Size consistency of a 2-RDM bound: one N–O π bond of nitrous acid with its O1–N–O3 angle at 100°, far from 4 electrons in 4 orbitals of V(CH₃)F⁺ with its V–C bond stretched to 2.40 Å

A. Nitrous acid (HNO₂, SMILES ON=O, with its heavy atoms numbered from the left), with its O1–N–O3 angle set to 100°. Bond lengths in Å: N–O3 1.19. We keep 2 electrons in 2 localized RHF/cc-pVDZ orbitals, and freeze the other 22. Filled in the mean field: 1 = π(N–O3). Empty: 2 = π*(N–O3).

B. V(CH₃)F⁺, bent to 120°, with its V–C bond stretched from 2.02 to 2.40 Å. Its heavy atoms lie in the yz plane. We keep 4 electrons in 4 localized ROHF/def2-SVP orbitals of the triplet, and freeze the other 36. Filled in the mean field: 3 = σ(V–C). Half filled: 4 = dx²−y²(V), 5 = dxz(V). Empty: 6 = σ*(V–C).

H = Σ h_pq E_pq + ½ Σ (pq|rs)(E_pq E_rs − δ_qr E_ps), where E_pq = a_p†a_q + b_p†b_q, and a and b annihilate up and down electrons. Our bounds are for this finite model, defined by these rounded integrals, with h_pq = h_qp, (pq|rs) = (qp|rs) = (rs|pq) and all others zero. All energies are in millihartree.
h11 = −1221, h22 = −803, h33 = −1834, h44 = −2297, h55 = −2299, h66 = −1623, h12 = 66, h34 = 9, h35 = −1, h36 = −216, h46 = 13
(11|11) = 603, (11|22) = 553, (22|22) = 594, (33|33) = 462, (33|44) = 371, (33|55) = 379, (33|66) = 387, (44|44) = 780, (44|55) = 715, (44|66) = 438, (55|55) = 781, (55|66) = 444, (66|66) = 395
(12|12) = 170, (34|34) = 6, (35|35) = 8, (36|36) = 118, (45|45) = 33, (46|46) = 13, (56|56) = 12
(11|12) = −66, (22|12) = 37, (33|34) = −1, (33|36) = −54, (33|46) = −2, (44|34) = −4, (44|35) = 1, (44|36) = 139, (44|46) = −3, (55|34) = −5, (55|35) = 1, (55|36) = 139, (55|46) = −7, (66|34) = −2, (66|36) = 1, (66|46) = −2
(34|36) = −2, (34|46) = 8, (35|45) = 3, (35|56) = 8, (36|46) = −1, (45|56) = 3

A and B are so far apart that they don't interact, but we treat them as one system, with one electron removed, so N = 5. Does the error of a lower bound add over the two, and how cheaply can we bound the energy E of the lowest quartet to within 1.5, using no density matrix that covers a whole molecule? The variational 2-RDM (two-electron reduced density matrix) lower bound, or bootstrap, is a semidefinite program. Its unknowns are the one- and two-body moments (expectation values), and it minimizes ⟨H⟩ under conditions that the true state meets. The moments that it finds, the minimizer, need not be those of any state. They can be taken real, and averaged over spin rotations, the changes of orbitals' signs that leave H unchanged and a common phase of A's orbitals. For an open shell, averaging over rotations makes the program smaller but the bound weaker. We start with the sum rules ⟨N⟩ = 5, ⟨E_pq N⟩ = 5⟨E_pq⟩ and ⟨S²⟩ = 15/4, and with ⟨O†O⟩ ≥ 0 for every O that removes two electrons (the P condition), adds two (Q) or moves one (G). At each step we try further conditions, going on to larger ones, up to a limit, if none gains much. We shortlist them by their results, and from that list keep the cheapest that meets the target, or else the cheapest that gains at least three quarters as much as the best.

For orbital 1, say, α1 = a1†a1, β1 = b1†b1, n1 = E11, m1 = 2 − n1, q1 = n1 − 1, S1 is its spin, and z1, s1 and d1 project on zero, single and double occupation. A configuration lists the number of electrons in each orbital. The upper bound comes from a trial state, here the lowest quartet eigenvector, at −6892.31. Its main configurations, with their weights rounded down, are 201110 93.9%, 021110 3.9%, 200111 1.7%, 111110 0.25%, 020111 0.07%. Numbers are computed in floating point unless they are called proved. Proved bounds are rounded outwards. Unproved energies and gains can be off by 1 in their last digit, as we round them so that they add up. Working uses the printed numbers, an expectation value given without working uses the unrounded moments, and a 0 may be a small number rounded.

The best way to share the electrons is A with 2 electrons and spin 0, at −1874.03, and B with 3 electrons and spin 3/2, at −5018.28. On each alone, P, Q and G leave gaps of 0.00 and 0.00, which add up to 0.00. H has no terms that link A and B, so equally good minimizers can differ in the moments that do, and a difference or violation there may cost no energy.

Step 1. P, Q and G give −6951.06, which leaves a gap of 58.75. We show a few of the moments, rounded, in units of 10⁻³. We mostly pick ones that differ a lot from the trial state's, or that a test below depends on.
moment | meaning | trial state | minimizer
m1 | holes in π(N–O3) of A | 84 | 643
q3 | excess electrons in σ(V–C) of B | −18 | 322
q5 | excess electrons in dxz(V) of B | 0 | 28
s3 | σ(V–C) of B singly occupied | 982 | 588
m1n2 | holes in π(N–O3) of A times electrons in π*(N–O3) of A | 165 | 331
m1q5 | holes in π(N–O3) of A times excess electrons in dxz(V) of B | 0 | −34
E63 | an electron from σ(V–C) of B to σ*(V–C) of B | −134 | −55
Against the trial state, the minimizer changes the terms of H that move no electrons by −36.7. Among the others, it saves most on moving an electron from σ(V–C) of B to σ*(V–C) of B (−25.3), then a pair from σ(V–C) of B to σ*(V–C) of B (−22.4).

From the trial state to the minimizer, A's mean number of electrons goes 2.0000 → 1.5230, its variance 0.0000 → 0.0181 and its squared spin 0.0000 → 0.5313. A's energy changes by +285.55, and B's by −344.30.

At each step we separately build a bound on each molecule's own energy, and may reserve a numbered test for one of them, even if other kinds of test promise more. To find the other numbered tests, we scan thousands of simple inequalities at the minimizer, and pick a few that it breaks, favouring short ones with a large estimated gain.

(1) An orbital that is empty or doubly occupied acts as a spin ½ (Anderson's pseudospin), which adding a pair flips. W = ¼[(n1 − 1)(n5 − 1) + (E15² + E51²)] is a product of the pseudospins of π(N–O3) of A and dxz(V) of B. It is ¼ or −¾ if neither is singly occupied, and otherwise 0. So W ≤ ¼(1 − s5).
⟨¼(1 − s5) − W⟩ = ⟨¼ − ¼ q5 − ¼ s5 + ¼ m1q5 − ½ E51²⟩ = 250 − ¼(28) − ¼(972) + ¼(−34) − ½(0) = −8.5, which is impossible. The trial state gives 0.

(2) X = m1 − n2, or 2 less the electrons in molecule A, takes integer values, so X² ≥ X.
⟨X⟩ = ⟨m1 − n2⟩ = 643 − 166 = 477
⟨X²⟩ = ⟨m1 + n2 + 2 z1 + 2 d2 − 2 m1n2⟩ = 643 + 166 + 2(21) + 2(28) − 2(331) = 245
⟨½X(X − 1)⟩ = ½(245) − ½(477) = −116, which is impossible. The trial state gives 0.

(3) Let F be the part of H on molecule B.
Diagonalizing it for each number of electrons and spin that can occur there, and rounding down to eighths, shows that F is at least: (0, 0) 0, (1, ½) −2299.125, (2, 0) −3849.125, (2, 1) −3914.125, (3, ½) −5004.625, (3, 3/2) −5018.375, (4, 0) −5593.625, (4, 1) −5658.625, (4, 2) −5509, (5, ½) −5772.5, (5, 3/2) −5744.375, (6, 0) −5393.5, (6, 1) −5434.5, (7, ½) −4637.125, (8, 0) −3132.
With X = n3 + n4 + n5 + n6 − 3, it follows that F ≥ L = −5018.625 − 640 X. This is a subsystem constraint.
As plain numbers, the minimizer has ⟨F⟩ = −5362.58 and ⟨X⟩ = 0.477, so ⟨F − L⟩ = −5362.58 + 5018.625 + 640(0.477) = −38.675, which is impossible. The trial state gives 0.34.

Erdahl's T1 condition is ⟨O†O + OO†⟩ ≥ 0 for any sum O of products of three annihilators. The three-body terms cancel. T2 is like T1, but for products of a creator followed by two annihilators. T2′ extends T2 by letting each of its two squares add its own single annihilators, on any of the same orbitals, to O. Braces limit O to some orbitals. Three sets in braces give the orbitals for each of O's three factors. We can ask that a few orbitals have a positive reduced density matrix, with only the electron numbers and spins that the other orbitals can complete. Its higher moments are new unknowns, shared with any other condition on those orbitals. A triangle inequality says that the probabilities of an occupation pattern on three spin orbitals and of its opposite have a nonnegative sum.
A condition's cost is its number of Lagrange multipliers: one for an equation or inequality, and r(r + 1)/2 for each spin block with r rows, which makes 2034 for P, Q and G. Its least eigenvalue is that of its matrix at the current minimizer, in the moments' units, with a row for each distinct product of operators. Its gain is the rise in the bound when we add it and solve again. A density matrix has a row for each allowed state. Higher moments are chosen to make the least eigenvalue as large as possible, even where kept conditions share them.
We usually include T1 or T2 on one whole molecule, drawn at random. To search for good orbitals for another condition, we estimate the gains of many choices, solve with up to three of the most promising, and list the best. Other candidates may just take the orbitals of a numbered test. In all we solve with 15 conditions, and list 12.
condition | cost | least eigenvalue | gain
(2) alone | 1 | – | 54.59
(3) alone | 1 | – | 38.45
T1 on {1,2} | 3 | −64 | 49.54
density matrix of {1,5} | 14 | −12 | 0.28
(2) for every choice of orbitals | 15 | – | 54.59
(1) for every choice of orbitals | 30 | – | 0.11
T2 on {1,2} | 39 | 51 | 0.00
T2 on {1,5} | 39 | −17 | 0.06
T2 on {1,2}†{4,5}{4,5} | 39 | −24 | 0.59
density matrix of {3,5,6} | 76 | −5.5 | 5.81
T2′ on {1,2}†{4,5}{4,5} | 139 | −24 | 0.59
all triangle inequalities | 440 | −61 | 30.07
We keep (2) alone, and the gap falls to 4.16.

Step 2. The unit is now 10⁻⁴.
moment | meaning | trial state | minimizer
m1 | holes in π(N–O3) of A | 839 | 5079
q3 | excess electrons in σ(V–C) of B | −182 | 3713
s3 | σ(V–C) of B singly occupied | 9818 | 5868
q5n6 | excess electrons in dxz(V) of B times electrons in σ*(V–C) of B | 0 | −136
E63² | a pair from σ(V–C) of B to σ*(V–C) of B | 0 | −2049

A's mean number of electrons goes 2.0000 → 1.5539, its variance 0.0000 → 0.2471 and its squared spin 0.0000 → 0.3556. A's energy changes by +285.66, and B's by −289.82.

(4) X = α4 + β4 + α5 + β5 + β6 − 2 takes integer values, so X(X − 1) ≥ 0.
⟨½X(X − 1)⟩ = ⟨3 − 2 α4 − 2 β4 − 2 α5 − 2 β5 − 2 β6 + α4β4 + α4α5 + β4α5 + α4β5 + β4β5 + α4β6 + β4β6 + α5β5 + α5β6 + β5β6⟩ = 30000 − 2(5010) − 2(5010) − 2(5016) − 2(5016) − 2(348) + 20 + 3348 + 1687 + 1687 + 3348 + 153 + 164 + 33 + 140 + 140 = −80, which is impossible. The trial state gives 0.4.

(5) Let F be the part of H on molecule A.
Diagonalizing it for each number of electrons and spin that can occur there shows that F is at least: (0, 0) 0, (1, ½) −1231.25, (2, 0) −1874.125, (2, 1) −1641, (3, ½) −1709.375, (4, 0) −979.
With X = n1 + n2 − 2 and T = S1 + S2, it follows that F ≥ L = −1875 − 239 X + 316 X² + 117 T².
As plain numbers, the minimizer has ⟨F⟩ = −1588.37, ⟨X⟩ = −0.4461, ⟨X²⟩ = 0.4461 and ⟨T²⟩ = 0.3556, so ⟨F − L⟩ = −1588.37 + 1875 + 239(−0.4461) − 316(0.4461) − 117(0.3556) ≈ −2.56, which is impossible. The trial state gives 0.97. Mixing in 2.56/3.53 ≈ 73% of the trial state would repair it, so alone it can close at most that much of the gap.

We solve with 16 conditions, and list 9.
condition | cost | least eigenvalue | gain
(5) alone | 1 | – | 0.75
T1 on {1,2} | 3 | −43 | 1.08
(4) for every choice of orbitals | 60 | – | 0.42
density matrix of {4,5,6} | 76 | −7.2 | 0.27
density matrix of {3,5,6} | 76 | −31 | 1.97
T2′ on {3,6}†{5}{3,6} | 115 | −208 | 0.38
T2 on {6}†{3,4,5}{4,5,6} | 126 | −122 | 0.34
density matrices of {1,3,6}, {3,4,6} and {3,5,6} | 228 | −36 | 3.67
T2 on {3,4,6} | 423 | −225 | 0.85
We keep the density matrices of {1,3,6}, {3,4,6} and {3,5,6}, and the gap falls to 0.49.

In place of our additions, the density matrices of {1,2} and {3,4,5,6} would treat each molecule exactly, cost 386 and leave 0.00. Since H conserves A's number of electrons, we could also fix it with further sum rules, and take the least of the bounds for all possible numbers. For those nearest the trial state's, P, Q and G alone then give −6891.17 for 1, −6892.31 for 2 and −5623.36 for 3.

Our two additions cost 229, and meet the target. Leaving out each addition in turn would lose 45.22 and 3.67. For comparison, P, Q and G would leave 4.13 with all of T1 at a cost of 2695, or 55.00 with all of T2′ at a cost of 30201.

For the member of the multiplet with Sz = S, which S₊ annihilates, instead of the average over rotations, P, Q and G alone would cost 5772 and leave an energy gap of 13.02.

For the conditions that we kept, the Lagrange multipliers write H as a constant plus terms with nonnegative expectation values (a sum-of-squares certificate, too long to print). Rounding them and the trial state, checking in exact arithmetic and rounding the result outwards proves −6892.81 ≤ E ≤ −6892.31.
Evaluating the certificate in the trial state shows where the remaining gap is, rounded so as to add up: 0.05 in P, 0.33 in Q, 0.10 in G and 0.01 in the density matrices of {1,3,6}, {3,4,6} and {3,5,6}. The other condition has under 0.01.